Valence bonds for a Heisenberg magnet on a bow tie

Site i has spin sᵢ and spin vector Sᵢ (ħ = 1). Enclose the lowest level E₀ of total spin 1/2, for
  (a) H = 2S₁·S₂ + 2S₁·S₃ + 2S₂·S₃ + 2S₃·S₄ + 2S₃·S₅ − S₄·S₅, with all spins 1/2
  (b) H = −S₁·S₂ + 3S₁·S₃ + 3S₂·S₃ + 3S₃·S₄ + 3S₃·S₅ − S₄·S₅, with all spins 1/2
  (c) H = 2S₁·S₂ + 2S₁·S₃ + 3S₂·S₃ + 3S₃·S₄ + 2S₃·S₅ + 2S₄·S₅, with all spins 1/2

Bounds, including those on percentages, are rounded outwards (lower ones down, upper ones up). Percentages come from the rounded numbers as printed.

(a) Let (i j) be the singlet ↑ᵢ↓ⱼ − ↓ᵢ↑ⱼ, and let the unpaired spin point up. A basis is a = (1 2)(3 4), b = (2 3)(4 5), c = (1 2)(4 5), d = (1 4)(2 3), e = (2 5)(3 4). The operator Tᵢⱼ = ½ − 2Sᵢ·Sⱼ is 1 minus the swap, and crossed bonds reduce by (1 3)(2 4) = (1 2)(3 4) + (1 4)(2 3) and (1 3)↑₂ = (1 2)↑₃ + (2 3)↑₁. It turns a, b, c, d, e into
  T₁₂: 2a, −c, 2c, −a, −a
  T₁₃: a + d, b + c, b + c, a + d, −a − b − c − d
  T₂₃: −d, 2b, −b, 2d, −b
  T₃₄: 2a, −e, −a, −a, 2e
  T₃₅: a + c, b + e, a + c, −a − b − c − e, b + e
  T₄₅: −c, 2b, 2c, −b, −b
Here H = 9/4 + K/2 with K = −2T₁₂ − 2T₁₃ − 2T₂₃ − 2T₃₄ − 2T₃₅ + T₄₅, and
  Ka = −12a − 3c
  Kb = −6b
  Kc = −6c
  Kd = 4a + b + 2c − 6d + 2e
  Ke = 4a + b + 2c + 2d − 6e

The characteristic polynomial is x⁵ + 36x⁴ + 500x³ + 3360x² + 10944x + 13824 = (x + 4)(x + 6)²(x + 8)(x + 12). The lowest root is −12. Hence E₀ = −15/4 = −3.75. The best single pairing, (1 2)(3 5), has −3, so resonance supplies about 20% of E₀. An eigenvector is 2a + c.

(b) Here H = 5/2 + K/2 with K = T₁₂ − 3T₁₃ − 3T₂₃ − 3T₃₄ − 3T₃₅ + T₄₅, and
  Ka = −10a − 4c
  Kb = −10b − 4c
  Kc = −2c
  Kd = 2a + 2b + 3c − 9d + 3e
  Ke = 2a + 2b + 3c + 3d − 9e

The characteristic polynomial is x⁵ + 40x⁴ + 608x³ + 4304x² + 13680x + 14400 = (x + 2)(x + 6)(x + 10)²(x + 12). The lowest root is −12. Hence E₀ = −7/2 = −3.5. The best single pairing, (1 4)(3 5), has −9/4, so resonance supplies about 36% of E₀. An eigenvector is −d + e.

(c) Here H = 7/2 + K/2 with K = −2T₁₂ − 2T₁₃ − 3T₂₃ − 3T₃₄ − 2T₃₅ − 2T₄₅, and
  Ka = −14a + d
  Kb = −14b + e
  Kc = a + b − 12c
  Kd = 5a + 4b + 2c − 8d + 2e
  Ke = 4a + 5b + 2c + 2d − 8e

The characteristic polynomial is x⁵ + 56x⁴ + 1222x³ + 12904x² + 65289x + 124544 = (x² + 24x + 139)(x³ + 32x² + 315x + 896). At x = −14.86 − u, x³ + 32x² + 315x + 896 is −(u³ + 12.58u² + 26.4188u + 0.0520…), which has no zero for u ≥ 0, and at x = −14.85 it has the other sign, about 0.21. The factor x² + 24x + 139 first vanishes at −12 − √5 ≈ −14.24. So the lowest root lies between −14.86 and −14.85. Hence −3.93 ≤ E₀ ≤ −3.925. The best single pairing, (1 2)(3 4), has −15/4, so resonance supplies between 4.4% and 4.6% of E₀.